A donor in a parabolic well and a perpendicular magnetic field

The confinement has ω_z = 0.1, and B = 1 lies along z. In effective atomic units and without spin, H = ½(p + A)² + 0.005z² − 1/r, with A = (−½y, ½x, 0). Enclose E, the lowest level with L_z = m = −3 and odd parity under z → −z, in the 3D continuum.

Bounds, including intermediate ones, are rounded outwards (lower ones down, upper ones up). Gaps and percentages come from the printed numbers.

In this sector H = H₀ − 1/r with H₀ = ½p² + 0.125ρ² + 0.005z² − 1.5, where ρ² = x² + y². Its transverse frequency is 0.5. Its spectrum in the sector starts at E₀ = 4·0.5 + 1.5·0.1 − 1.5 = 0.65.

Dropping the harmonic terms leaves the Coulomb level n = 5, so E ≥ −1/50 − 1.5. By the diamagnetic inequality in the half-space z > 0, 0.225(p + A)² − 1/r ≥ −0.125/0.45. The rest of H is at least 0.3862, so E ≥ 0.1084. The tangent 0.125ρ² ≥ 1.4866 − 4.42/ρ² turns |m| = 3 into 0.4 and n into 2.4, so dropping the well in z, E ≥ −0.1003. Giving 0.065p² to the attraction puts its level n = 5 at −0.02/0.13. Then H₀ − 0.065p² starts at 2.15·√0.87 − 1.5 ≥ 0.5053. Together, E ≥ 0.3514. From above, the trial function r⁴ e^(−λr) with nℓ = 5g has ⟨H⟩ = 0.5λ² − 0.2λ − 1.5 + 3.045/λ², and λ = 1.6 gives E ≤ 0.6495.

To prove E ≥ ε, show that H − ε has no negative eigenvalue. For a share t of the kinetic energy, write H − ε = [t(p² + λ²)/2 − 1/r] + W. The bracket is diagonal in the Sturmians, which are Coulomb functions with the common exponent λ and ⟨1/r⟩ = 1. Its entries are tλn − 1, with n = radial nodes + ℓ + 1, so only the first few are negative. If W ≥ 0, then W ≥ WP(PWP)⁻¹PW for any projector P (Aronszajn), and with P on a few Sturmians that leaves a finite matrix. For one function φ, with w = ⟨s, Wφ⟩ on each Sturmian s, the determinant changes sign, so that one negative eigenvalue is lifted, if ⟨φ, Wφ⟩ + Σw²/(tλn − 1) < 0. Sturmians left out of a table have w = 0.

Take t = 0.102, λ = 1.8 and ε = 0.372. Then H₀ − 0.051p² starts at 2.15·√0.898 − 1.5 ≥ 0.53740. That is at least ε + tλ²/2 = 0.53724, so W ≥ 0. For the single Sturmian φ with nℓ = 5g,
  Wφ = [8.082/r − 3.492 + 0.125ρ² + 0.005z²]φ.
The table has each operator's element between s and φ at λ = 1. By scaling, w is their sum with the weights −3.492/1.8 = −1.94, 0.125/1.8³ ≈ 0.021433 and 0.005/1.8³ ≈ 8.5734e-4, plus 8.082 for s = φ.
s (nℓ) | overlap | ρ² | z² | w | tλn − 1 | w²/(tλn − 1)
5g | 5 | 120 | 45 | 0.9925 | −0.082 | −12.01
6g | −√10/2 | −36√10 | −27√10/2 | 0.5908 | 0.1016 | 3.435
7g | 0 | 72√55/11 | 27√55/11 | 1.056 | 0.2852 | 3.910
7i | 0 | −42√110/11 | 42√110/11 | −0.8240 | 0.2852 | 2.381
8g | 0 | −12√55/11 | −9√55/22 | −0.1760 | 0.4688 | 0.06608
8i | 0 | 6√385/11 | −6√385/11 | 0.2202 | 0.4688 | 0.1034
The last column and ⟨φ, Wφ⟩ = 0.9925 add up to −1.1 < 0. That lifts the bracket's only negative entry, so E ≥ 0.372.

Now P takes all Sturmians with n ≤ N. The upper bound is Rayleigh–Ritz's in the same shells, with its own λ, and both are checked in interval arithmetic.
N | functions | λ | t | lower | upper | gap/binding | seconds, given λ
5 | 1 | 1.7 | 0.108 | 0.374 | 0.65 | 1.1 | 0.01
6 | 2 | 2.2 | 0.077 | 0.378 | 0.59 | 0.85 | 0.009
7 | 4 | 1.8 | 0.096 | 0.388 | 0.470 | 0.33 | 0.01
9 | 9 | 2 | 0.082 | 0.3959 | 0.422 | 0.10 | 0.01
11 | 16 | 2 | 0.0808 | 0.3995 | 0.4067 | 0.029 | 0.01
14 | 30 | 2 | 0.08047 | 0.40073 | 0.4023 | 0.0063 | 0.02
18 | 56 | 2.5 | 0.05907 | 0.400898 | 0.400990 | 3.7e-4 | 0.04
24 | 110 | 3 | 0.04458 | 0.40091825 | 0.40091920 | 3.8e-6 | 0.09
32 | 210 | 3 | 0.04458 | 0.400918537 | 0.400918551 | 5.6e-8 | 0.2
The binding energy obeys 0.249081449 ≤ E₀ − E ≤ 0.249081463, and relative gaps use its lower end. The earlier lower bounds fall short of the best upper one by 771% (free atom), 117% (diamagnetic inequality), 201% (tangent), 20% (shared kinetic energy) and 12% (one-function projection). For a host like CdTe (mass 0.1, permittivity 10) the energy unit is 27.2 meV, so this level lies about 6.78 meV below E₀ at 23.5 T.

Keeping only the lowest angular momenta, at N = 18 and the same λ, with t searched afresh:
max ℓ | its weight in ψ at N = 32 (uncertified) | lower | upper
4 | 0.6778 | 0.377 | 0.56
6 | 0.2407 | 0.3945 | 0.448
8 | 0.0633 | 0.3991 | 0.416
10 | 0.0145 | 0.40050 | 0.4053
12 | 0.0030 | 0.40081 | 0.4021

The best Ritz function's moments (uncertified), with the first trial's in brackets, are ⟨1/r⟩ ≈ 0.264 (0.320), ⟨ρ²⟩ ≈ 7.73 (9.38) and ⟨z²⟩ ≈ 10.1 (3.52).

Other levels, bounded the same way:
sector | level | lower | upper | level − E ≥ | ≤
m = 0, even in z | 1 | −0.32751 | −0.32750 | −0.72843 | −0.72841
m = 0, odd in z | 1 | 0.27642 | 0.27643 | −0.12450 | −0.12448
m = −1, even in z | 1 | 0.05217 | 0.05220 | −0.34875 | −0.34871

Varying B:
B | E₀ | binding at least | at most
0.35 | 0.325 | 0.18199 | 0.18201
0.7 | 0.5 | 0.22530 | 0.22531
1 | 0.65 | 0.24908 | 0.24909
1.4 | 0.85 | 0.27219 | 0.27222